Pairing of 10 active neutrons in orbits of a spherical Nilsson potential: quasi-spin bounds

Above a frozen core, the model keeps six levels (0g9/2, 1d5/2, 0g7/2, 2s1/2, 1d3/2, 0h11/2) at ε = 0, 3.3, 4.3, 5.3, 5.7, 6.8 MeV, with room for Ω = 5, 3, 4, 1, 2, 6 time-reversed pairs. All 10 neutrons are paired (seniority 0). With p_j pairs in level j, and S₊ = Σ S_j₊ creating a pair in any state,
H = 6.6 p₂ + 8.6 p₃ + 10.6 p₄ + 11.4 p₅ + 13.6 p₆ − G S₊S₋, G = 0.15 MeV.
Bound the lowest energy E in this sector.

Bounds are rounded outwards (lower ones down, upper ones up), and the terms that go into them to the safe side. Gaps come from the printed numbers, unless stated otherwise.

The levels are quasi-spins 5/2, 3/2, 2, 1/2, 1, 3, with S_j₊S_j₋ = p_j(Ω_j − p_j + 1). The Fermi sea p = (5, 0, 0, 0, 0, 0) gives E ≤ 0 − 0.15·(5·1) = −0.75. The total quasi-spin is ≤ 21/2, so its Casimir gives S₊S₋ ≤ 5·17 = 85 and E ≥ 0 − 0.15·85 = −12.75. The state φ that attains 85 fills each level to 5/21, and has energy (5/21)·169.2 − 12.75 ≤ 27.5358.

Barta. No off-diagonal element of H is positive, so E is at least the least local energy Hψ/ψ of any ψ > 0. With the amplitude Π x_j^p_j on each placement of the 5 pairs, Hψ/ψ = Σ 2ε_j p_j − G[5 + (Σ p_j/x_j)(Σ (Ω_j − p_j) x_j)]. For x = 1, 0.127, 0.101, 0.0832, 0.0778, 0.0661, the five lowest of the 169 fillings p and the highest are
(0, 0, 0, 0, 0, 5): 68 − 0.15·(5 + 75.64297·6.0899) ≥ −1.8488
(0, 0, 0, 0, 2, 3): 63.6 − 0.15·(5 + 71.09272·6.0665) ≥ −1.8426
(0, 0, 0, 0, 1, 4): 65.8 − 0.15·(5 + 73.36785·6.0782) ≥ −1.8417
(0, 0, 0, 1, 2, 2): 60.6 − 0.15·(5 + 67.98336·6.0494) ≥ −1.8388
(0, 0, 0, 1, 1, 3): 62.8 − 0.15·(5 + 70.25849·6.0611) ≥ −1.8266
(3, 0, 0, 0, 0, 2): 27.2 − 0.15·(5 + 33.25719·3.2882) ≥ 10.0465
So E ≥ −1.8488.

Two-level pieces. Write H as a sum of five pieces, each with one step of the spectrum and a share of G, so that E is at least the sum of their minima. With q pairs above level k, a piece is tridiagonal in q, for two quasi-spins that Perron–Frobenius makes maximal.
k | piece | quasi-spins | q | lowest ≥
1 | 6.6 q − 0.14994 S₊S₋ | 5/2, 8 | 0 to 5 | −1.25269
2 | 2 q − 0.000015 S₊S₋ | 4, 13/2 | 0 to 5 | −0.00031
3 | 2 q − 0.000015 S₊S₋ | 6, 9/2 | 0 to 5 | −0.00061
4 | 0.8 q − 0.000015 S₊S₋ | 13/2, 4 | 0 to 5 | −0.00068
5 | 2.2 q − 0.000015 S₊S₋ | 15/2, 3 | 0 to 5 | −0.00083
Piece 1 has diagonal (−0.7497, 3.00144, 7.35234, 12.303, 17.85342, 24.0036) and off-diagonal −0.14994·(√80, √240, √378, √416, √300). Shifted by 1.25269, its pivots are 0.503, 0.678, 0.651, 0.510, 0.756, 16 > 0.
Piece 2 has diagonal (−0.0003, 1.999505, 3.99937, 5.999295, 7.99928, 9.999325) and off-diagonal −0.000015·(√260, √480, √594, √560, √360). Shifted by 0.00031, its pivots are 1.00×10⁻⁵, 1.99, 4.00, 6.00, 8.00, 10 > 0.
Piece 3 has diagonal (−0.0006, 1.999325, 3.99931, 5.999355, 7.99946, 9.999625) and off-diagonal −0.000015·(√360, 24, √630, √528, √300). Shifted by 0.00061, its pivots are 1.00×10⁻⁵, 1.99, 4.00, 6.00, 8.00, 10 > 0.
Summing all five, E ≥ −1.2552.

Pair vibrations (RPA). Close the lowest level, with five pairs and energy 0. Let b = S_j₋/√Ω_j above and S_j₊/√Ω_j below. Then b†b is at most the number of excitations and [b, b†] ≤ 1, so Bogoliubov's sum of squares for true bosons, if stable, still bounds H from below. The modes solve
5/z + 3/(6.6 − z) + 4/(8.6 − z) + 1/(10.6 − z) + 2/(11.4 − z) + 6/(13.6 − z) = 1/0.15.
At z = 1.03661 the left side is at most 4.823415 + 0.539240 + 0.528864 + 0.104566 + 0.192988 + 0.477579 < 1/0.15, so this chemical potential is stable, and the root below that is ≤ 1.03661. Its shift from the closed level gives the zero-point energy, so E ≥ 0 − (1.03661 − 0) ≥ −1.0367.

Cauchy–Schwarz. With weights w = 0.737678, 0.075125, 0.075094, 0.015015, 0.027804, 0.069284 of sum 1, S₊S₋ ≤ Σ S_j₊S_j₋/w_j, so H ≥ Σ f_j(p_j) with convex f_j:
f₁ = −(0.15/0.737678) p(6 − p), increments −1.0167, −0.6100, −0.2033, 0.2033, 0.6100
f₂ = 6.6 p − (0.15/0.075125) p(4 − p), increments 0.6100, 4.6033, 8.5967
f₃ = 8.6 p − (0.15/0.075094) p(5 − p), increments 0.6100, 4.6050, 8.6000, 12.5950
f₄ = 10.6 p − (0.15/0.015015) p(2 − p), increments 0.6100
f₅ = 11.4 p − (0.15/0.027804) p(3 − p), increments 0.6102, 11.4000
f₆ = 13.6 p − (0.15/0.069284) p(7 − p), increments 0.6100, 4.9400, 9.2700, 13.6000, 17.9300, 22.2600
The 5 smallest increments end at 0.6100 (next: 0.6100) and give p = (4, 1, 0, 0, 0, 0), so E ≥ −1.62673 + 0.60998 + 0 + 0 + 0 + 0 ≥ −1.01675.

The projected BCS state (S₁₊ + 0.033 S₂₊ + 0.025 S₃₊ + 0.02 S₄₊ + 0.019 S₅₊ + 0.016 S₆₊)⁵|0⟩/5! has a squared norm of about 1.04, the t⁵ coefficient of (1 + t)⁵ (1 + 0.001089 t)³ (1 + 0.000625 t)⁴ (1 + 0.0004 t) (1 + 0.000361 t)² (1 + 0.000256 t)⁶. It has ⟨p⟩ ≈ 4.96, 0.0159, 0.0122, 0.00195, 0.00352, 0.00749 and, from unrounded values, Σ 2ε_j⟨p_j⟩ ≤ 0.3723 and ⟨S₊S₋⟩ ≥ 9.221463, so E ≤ 0.3723 − 0.15·9.221463 ≤ −1.01091. Barta's least and greatest local energies Hψ/ψ for a converged ψ > 0 (169 components, 30 ms) give −1.01438 ≤ E ≤ −1.01437, with ⟨p⟩ ≈ 4.96, 0.0170, 0.0129, 0.00207, 0.00356, 0.00740. That upper bound is a gain of 0.26437 MeV on the sea, of which this projected state misses 1.3%.

The column G = 0.15 gives the gap from each lower bound above to −1.01437, as a share of that gain. The other two use their own gains, and retuned, unrounded bounds.
method | G = 0.0375 | G = 0.15 | G = 0.6 | time
Casimir | 24125% | 4439% | 188% | <1 ms
Barta | 382% | 316% | 16% | 70 ms
two-level pieces | 60% | 91% | 18% | 0.1 s
bosons | 0.98% | 8.4% | 83% | 0.2 s
Cauchy–Schwarz | 0.022% | 0.90% | 44% | 80 ms